A quantum dot of eleven unit cubes in two layers

Layer 1:
· A · ·
B C D E
F G H ·
I · · ·

Layer 2:
· · · ·
· · · ·
· J · ·
K · · ·

Layers are stacked along z, with x to the right and y up the page. Bound the lowest eigenvalue λ of the continuum −∇² in the union of A to K, with ψ = 0 on its surface. How much does λ rise when one cube is removed?

Bounds, including those on each rise, are rounded outwards (lower ones down, upper ones up). Gaps and rises come from the printed bounds.

Enlarging the dot lowers λ, so the enclosing 4×4×2 box gives λ ≥ π²(1/16 + 1/16 + 1/4) ≥ 3.701. The ball of the same volume 11, with a radius just under 1.3797, lies lower too (Faber–Krahn), so λ ≥ π²/1.3797² ≥ 5.184. Along a wall-to-wall chord of length ℓ, the kinetic energy is at least π²/ℓ² per unit probability. Summed over the axis-parallel chords through a point, 1/ℓ² is 1/9 + 1/9 + 1/4 = 17/36 in G; 1/16 + 1/9 + 1 = 169/144 in B and C; 1/9 + 1/9 + 1 = 11/9 in F; 1/16 + 1/4 + 1 = 21/16 in D; 1/9 + 1/4 + 1 = 49/36 in H and I; 1/16 + 1 + 1 = 33/16 in E; and no less in A, J and K. So λ ≥ 17π²/36 ≥ 4.660.

A plane section, which costs at least its own lowest level (certified separately), can replace two of the chords. Each cube then pays for its section and for the chord normal to it.

normal | sections and their lower bounds | a cheapest cube | λ ≥
x | ACGJ, BFIK 9.35; DH 12.33; E 19.73 | B: 9.35 + π²/16 | 9.96
y | FGHJ 8.10; BCDE 10.48; IK 12.33; A 19.73 | F: 8.10 + π²/9 | 9.19
z | ABCDEFGHI 3.14; J, K 19.73 | G: 3.14 + π²/4 | 5.60

The inscribed 3×2×1 box BCDFGH gives λ ≤ 49π²/36 ≤ 13.44. A better trial state mixes the normalized ground states of three boxes, each extended by zero: u₁ on BCDFGH (3×2×1, level 13.44), u₂ on ACG (1×3×1, level 20.84) and u₃ on GJ (1×1×2, level 22.21). Where they overlap, (∫uᵢuⱼ, ∫∇uᵢ·∇uⱼ) is (0.580, 7.01) for u₁u₂; (0.258, 1.56) for u₁u₃; (0.214, 2.89) for u₂u₃. These are rounded to the safe side, and ψ = 10u₁ + u₂ + 2u₃ has ∫ψ² ≥ 127.776 and ∫|∇ψ|² ≤ 1667.84, so λ ≤ 13.06.

Hersch's method gives each shared face its own number p, and adds p∫ψ² over that face to the energy on one side and −p∫ψ² on the other, which changes nothing in total. Each cube then separates into intervals with these Robin coefficients at their ends (∞ at walls), and λ is at least the lowest cube's level. The table gives each interval's two coefficients and its ground state, with rounded constants and coordinates measured within the cube, and adds up the exact levels, each rounded down.

cube | x ends: ground state | y | z | level ≥
A | (∞, ∞): sin(πx) | (−2.8, ∞): sinh(2.78(1−y)) | (∞, ∞): sin(πz) | 9.86 − 7.72 + 9.86 = 12.00
B | (∞, −1.1): sinh(0.553x) | (−0.2, ∞): sin(1.43(1−y)) | (∞, ∞): sin(πz) | −0.31 + 2.05 + 9.86 = 11.60
C | (1.1, 1): cos(1.33x − 0.69) | (−0.8, 2.8): sinh(0.380(1−y) + 0.14) | (∞, ∞): sin(πz) | 1.77 − 0.15 + 9.86 = 11.48
D | (−1, 2.8): sinh(0.797(1−x) + 0.29) | (−0.1, ∞): sin(1.50(1−y)) | (∞, ∞): sin(πz) | −0.64 + 2.26 + 9.86 = 11.48
E | (−2.8, ∞): sinh(2.78(1−x)) | (∞, ∞): sin(πy) | (∞, ∞): sin(πz) | −7.72 + 9.86 + 9.86 = 12.00
F | (∞, −0.9): sin(0.542x) | (2.1, 0.2): sin(1.21y + 0.52) | (∞, ∞): sin(πz) | 0.29 + 1.46 + 9.86 = 11.61
G | (0.9, 1.3): cos(1.35x − 0.59) | (∞, 0.8): sin(1.96y) | (∞, 2.8): sin(2.43z) | 1.82 + 3.83 + 5.89 = 11.54
H | (−1.3, ∞): sinh(0.978(1−x)) | (∞, 0.1): sin(1.63y) | (∞, ∞): sin(πz) | −0.96 + 2.66 + 9.86 = 11.56
I | (∞, ∞): sin(πx) | (∞, −2.1): sinh(2.03y) | (∞, 2.8): sin(2.43z) | 9.86 − 4.12 + 5.89 = 11.63
J | (∞, ∞): sin(πx) | (∞, ∞): sin(πy) | (−2.8, ∞): sinh(2.78(1−z)) | 9.86 + 9.86 − 7.72 = 12.00
K | (∞, ∞): sin(πx) | (∞, ∞): sin(πy) | (−2.8, ∞): sinh(2.78(1−z)) | 9.86 + 9.86 − 7.72 = 12.00

Hence λ ≥ 11.48, set by C and D, which beats the planes' 9.96. Subdividing tightens this. Each row below uses the optimal p on its grid for the lower bound, and Rayleigh–Ritz with piecewise triquadratic functions for the upper one. Graded parts grow as 1:3:5 from both ends.

parts per side | numbers p | functions | lower | upper | gap/upper | time
1 | 12 | 25 | 11.58 | 12.58 | 7.9% | 10 ms
2 equal | 180 | 411 | 11.75 | 12.41 | 5.3% | 40 ms
4 equal | 1776 | 4375 | 12.00 | 12.31 | 2.5% | 0.3 s
4 graded | 1776 | 4375 | 12.08 | 12.29 | 1.7% | 0.3 s
6 graded | 6372 | 16115 | 12.169 | 12.268 | 0.81% | 2.3 s

Removing a cube can only raise λ. The same method encloses the new level, here for seven of the cubes, favouring the well-occupied ones, beside the (uncertified) probability that each held before. Rises are measured from [12.169, 12.268].

removed | probability | lower | upper | rise
A | 0.6% | 12.26 | 12.46 | at most 2.4%
B | 7.0% | 13.12 | 13.37 | 6.9% to 9.9%
C, which cuts off A | 27% | 16.29 | 16.68 | 32% to 38%
E | 0.1% | 12.12 | 12.32 | at most 1.3%
F, which cuts off IK | 9.5% | 13.31 | 13.52 | 8.4% to 12%
G, which cuts off J | 37% | 16.79 | 17.10 | 36% to 41%
H | 7.9% | 13.25 | 13.47 | 8.0% to 11%